Rydberg blockade on a 17-site patch of the square lattice, at detuning Δ = 1

17 atoms sit on a square grid of spacing 1 (dots are empty):
  .  .  1  .  .
  .  2  3  4  5
  6  7  8  9 10
  . 11 12 13 14
  . 15 16 17  .
A radius of 1.6 blockades 45 pairs. No such pair may be doubly excited. In units of half the Rabi frequency, H = −Σ σˣᵢ − Δk on the allowed configurations, where k counts excited atoms and Δ = 1. Bound the lowest energy E₀.

Bounds, including those on Hψ/ψ, ⟨k⟩ and the cliques' levels, are rounded outwards (lower ones down, upper ones up). Widths come from the printed bounds.

Keeping the blockade only inside the cliques {1}, {2,3,7,8}, {4,5,9,10}, {6}, {11,12,15,16}, {13,14,17} enlarges the space, which can only lower the energy. Each clique is then a superatom whose drive grows as √size, with lowest level −(1 + √(1 + 4×4))/2 > −2.562, −(1 + √(1 + 4×3))/2 > −2.303 and −(1 + √(1 + 4×1))/2 > −1.619, so E₀ ≥ −3×2.562 − 2.303 − 2×1.619 = −13.227.

Off-diagonal elements are ≤ 0, so E₀ ≥ min Hψ/ψ for any ψ > 0 (Barta). The N(k) configurations with k excitations leave at most F(k) atoms free to be excited. Take ψ = 0.8ᵏ. Then Hψ/ψ (last column) is lowest for an excited set that leaves the most free:
k | N | such a set | its free atoms | F | −k/0.8 − k − 0.8F ≥
0 | 1 | {} | {1…17} | 17 | −13.6
1 | 17 | {1} | {5…17} | 13 | −12.65
2 | 91 | {1,5} | {6,7,8,11…17} | 10 | −12.5
3 | 187 | {1,5,6} | {8,12…17} | 7 | −12.35
4 | 142 | {1,5,6,8} | {14,15,16,17} | 4 | −12.2
5 | 37 | {1,5,6,8,14} | {15,16} | 2 | −12.85
6 | 4 | {1,5,6,8,14,15} | {} | 0 | −13.5
So this ψ gives E₀ ≥ −13.60. From above, ψ = 0.8ᵏ weights the rows by N×0.64ᵏ ≈ 1, 10.9, 37.3, 49.0, 23.8, 3.97, 0.275. The unrounded weights give ⟨k⟩ ≥ 2.766, so E₀ ≤ −(1 + 2/0.8)⟨k⟩ ≤ −9.68.

Now let ψ be any function of k. Barta gives E₀ ≥ −12.48 if every ratio r(k) = ψ(k+1)/ψ(k) has F(k)r(k) ≤ 12.48 − k − k/r(k−1). Rounding each down:
  r(0) = 12.48/17 → 0.7341
  r(1) = (12.48 − 1 − 1/0.7341)/13 → 0.7782
  r(2) = (12.48 − 2 − 2/0.7782)/10 → 0.7909
  r(3) = (12.48 − 3 − 3/0.7909)/7 → 0.8124
  r(4) = (12.48 − 4 − 4/0.8124)/4 → 0.889
  r(5) = (12.48 − 5 − 5/0.889)/2 → 0.9278
and finally 12.48 − 6 − 6/0.9278 ≈ 0.013 ≥ 0. This is a tridiagonal eigenproblem with squared off-diagonals (k+1)F(k) = 17, 26, 30, 28, 20, 12. Rayleigh's upper bound replaces F(k) by its mean (k+1)N(k+1)/N(k), giving 17, 2²×91/17 ≈ 21.4, 3²×187/91 ≈ 18.5, 4²×142/187 ≈ 12.1, 5²×37/142 ≈ 6.51, 6²×4/37 ≈ 3.89.

Or each excited atom brings its own factor:
atoms | neighbours | factor | true occupation ≈
1, 6 | 1: {2,3,4} | 1.16 | 0.63
5, 15 | 5: {4,9,10} | 0.89 | 0.52
14, 17 | 14: {9,10,13,17} | 0.89 | 0.29
2 | 2: {1,3,6,7,8} | 0.48 | 0.01
10, 16 | 10: {4,5,9,13,14} | 0.75 | 0.11
3, 7 | 3: {1,2,4,7,8,9} | 0.48 | 0.03
4, 11 | 4: {1,3,5,8,9,10} | 0.48 | 0.01
13 | 13: {8,9,10,12,14,16,17} | 0.48 | 0.02
8 | 8: {2,3,4,7,9,11,12,13} | 1.05 | 0.50
9, 12 | 9: {3,4,5,8,10,12,13,14} | 0.48 | 0.01
Of the 479 configurations, none is worse than the first of these three:
  {2,4,11,13} excited, none free: −4 − 4/0.48 ≥ −12.334
  {3,5,6,12,14} excited, none free: −5 − 2/0.48 − 2/0.89 − 1/1.16 ≥ −12.276
  {3,5,6,13,15} excited, none free: −5 − 2/0.48 − 2/0.89 − 1/1.16 ≥ −12.276
So E₀ ≥ −12.334, against −13.60 with one factor.

Barta's and Rayleigh's bounds, each optimized separately, with parameters counted after symmetry and widths relative to the 4.669 that driving provably gains below −6:
  ψ(k), from the two tridiagonal eigenvalues (6 parameters): [−12.4790, −9.8176], 57%
  a factor per excited atom (10 parameters): [−12.2711, −10.6144], 35%
  × a function of k (15 parameters): [−11.4412, −10.6264], 17%
  × a factor per free atom (24 parameters, 0.1 s): [−10.9003, −10.6628], 5.1%
  × pair factors at distance 2 in the blockade graph (50 parameters, 0.3 s): [−10.8078, −10.6652], 3.1%
  eigenvector (all 479 configurations): [−10.6691, −10.6690]

Elsewhere ψ(k) gives [−3.56, −3.29] at Δ = −4, [−9.30, −7.45] at Δ = 0, [−16.61, −13.86] at Δ = 2 and [−120.60, −120.19] at Δ = 20. For large Δ the ends approach −6Δ − 12/Δ and −6Δ − 3.89/Δ.